Sums of squares for a spin-½ chain of period two with XZX, YYZ, YY, ZX and X terms

Each cell n ∈ ℤ has two spins ½, with Pauli matrices (Xₙ, Yₙ, Zₙ) and (X′ₙ, Y′ₙ, Z′ₙ), and

H = Σₙ [−X′ₙZₙ₊₁X′ₙ₊₁ + YₙY′ₙZₙ₊₁ + 0.75 YₙY′ₙ − 0.5 (ZₙX′ₙ + Xₙ)].

Bound the ground-state energy per cell, e, by writing H as a constant plus squares.

Bounds are rounded outwards (lower ones down, upper ones up). Gaps come from the printed numbers.

Term by term, e ≥ −3.75. Anticommuting terms do better, with a term shared among its translates where that helps: (0.5Y₁Y′₁Z₂ + 0.5Y₂Y′₂Z₃ − 0.5X₂)² = 0.75 and (−X′₁Z₂X′₂ + 0.75Y₁Y′₁)² = 1.5625, which leaves −0.5Z₁X′₁, so e ≥ −√0.75 − 0.5 − 1.25 ≥ −2.617.

A square A†A has a nonnegative mean, and a Pauli string's lies in [−1, 1]. Write ≃ for equality once summed over translates.
A = 10 − 2X₂ + 3Y₁Y′₁ + 4Y₁Y′₁Z₂ − 7X′₁Z₂X′₂ has A†A = 178 − 40X₂ + 24Z₂ + 60Y₁Y′₁ − 12Y₁Y′₁X₂ + 80Y₁Y′₁Z₂ − 140X′₁Z₂X′₂ ≃ 178 − 40X₁ + 24Z₁ + 60Y₁Y′₁ − 12Y₁Y′₁X₂ + 80Y₁Y′₁Z₂ − 140X′₁Z₂X′₂.
B = 9 − 2X₂ + 2iY₂ − 3Z₂ + 6Y₂Y′₂ + 5Y₁Y′₁Z₂ has B†B = 159 − 48X₂ − 46Z₂ − 30Y₁Y′₁ + 108Y₂Y′₂ + 20Y₁Y′₁X₂ + 90Y₁Y′₁Z₂ ≃ 159 − 48X₁ − 46Z₁ + 78Y₁Y′₁ + 20Y₁Y′₁X₂ + 90Y₁Y′₁Z₂.
The summand of H is then ≃ 0.00714 A†A + 0.00412 B†B − 1.926 − 0.01664 X₁ + 0.01816 Z₁ + 0.00024 Y₁Y′₁ − 0.5 Z₁X′₁ + 0.00328 Y₁Y′₁X₂ + 0.058 Y₁Y′₁Z₂ − 0.0004 X′₁Z₂X′₂, so e ≥ −2.52272, after subtracting the sizes of the leftover strings.

A better choice:
C = Y₁ + 5iZ₁ − 5iX′₁ has C†C = 51 − 10X₁ − 50Z₁X′₁.
D = 11 − 2X₂ + 4Y₁Y′₁ + 4Y₁Y′₁Z₂ − 8X′₁Z₂X′₂ has D†D = 221 − 44X₂ + 32Z₂ + 88Y₁Y′₁ − 16Y₁Y′₁X₂ + 88Y₁Y′₁Z₂ − 176X′₁Z₂X′₂ ≃ 221 − 44X₁ + 32Z₁ + 88Y₁Y′₁ − 16Y₁Y′₁X₂ + 88Y₁Y′₁Z₂ − 176X′₁Z₂X′₂.
E = 10 − X₂ + 3iY₂ − 4Z₂ + 2iY′₂ + 4Y₂Y′₂ + 4Y₁Y′₁Z₂ + 3Y₂Y′₂Z₃ has E†E = 171 − 44X₂ − 74Z₂ + 24Z₃ − 32Y₁Y′₁ + 92Y₂Y′₂ + 24Y₁Y′₁X₂ + 80Y₁Y′₁Z₂ + 60Y₂Y′₂Z₃ ≃ 171 − 44X₁ − 50Z₁ + 60Y₁Y′₁ + 24Y₁Y′₁X₂ + 140Y₁Y′₁Z₂.
The summand of H is then ≃ 0.0093 C†C + 0.00568 D†D + 0.00357 E†E − 2.34005 − 0.00326 Z₁ + 0.03596 Y₁Y′₁ − 0.035 Z₁X′₁ + 0.0052 Y₁Y′₁X₂ + 0.00036 Y₁Y′₁Z₂ − 0.00032 X′₁Z₂X′₂, so e ≥ −2.42015, after subtracting the sizes of the leftover strings.

Matrix-product states of bond dimension χ give e ≤ −2.3261 (χ = 2) and −2.3276 (χ = 4 to 32). From its unrounded means, the best has ⟨C†C⟩ = 0.1666, ⟨D†D⟩ = 6.72 and ⟨E†E⟩ = 9.4. With their weights these contribute 0.0015 + 0.0382 + 0.0336 = 0.0733 to its excess of about 0.0926 over −2.42015, and the leftover strings the rest. The best product state found has −1.5811, which puts the correlation energy at about 0.7465. Gaps to −2.3276 below are fractions of that.

A semidefinite program finds the best squares built from all strings, of limited length, in a window of sites (ordered 1, 1′, 2, …), with leftover terms of H bounded by their size:

most factors | most sites spanned | window | strings | e ≥ | gap | time
1 | 1 | 4 | 13 | −3.347 | 137% | 0.01 s
1 | 1 | 12 | 37 | −3.347 | 137% | 0.02 s
2 | 2 | 4 | 40 | −2.392 | 8.6% | 0.03 s
2 | 2 | 10 | 112 | −2.371 | 5.8% | 0.6 s
2 | 3 | 6 | 100 | −2.347 | 2.6% | 0.3 s
3 | 3 | 4 | 112 | −2.387 | 8.0% | 0.2 s
3 | 3 | 6 | 208 | −2.3326 | 0.67% | 3 s
2 | 3 | 10 | 184 | −2.341 | 1.8% | 6 s

So −2.3326 ≤ e ≤ −2.3276. The lower bound comes from the row (3, 3, 6), by a separate certificate that is not printed. The row (2, 3, 6) falls from −2.347 to −2.349 when the squares may not use YₙY′ₙ anywhere, −2.349 without Zₙ, −2.349 without Yₙ, −2.349 without Y′ₙ, −2.349 without YₙZ′ₙ, −2.348 without X′ₙ, −2.348 without X′ₙX′ₙ₊₁ and −2.348 without X′ₙZₙ₊₁. Other strings, which it uses no more than these, were not tested.

uncertified mean | best row's optimum | trial state
X′ₙZₙ₊₁X′ₙ₊₁ | 0.712 | 0.717
YₙY′ₙZₙ₊₁ | −0.549 | −0.538
YₙY′ₙ | −0.645 | −0.648
ZₙX′ₙ | 0.977 | 0.977
Xₙ | 0.197 | 0.198
Zₙ | 0.701 | 0.706
YₙY′ₙXₙ₊₁ | −0.146 | −0.142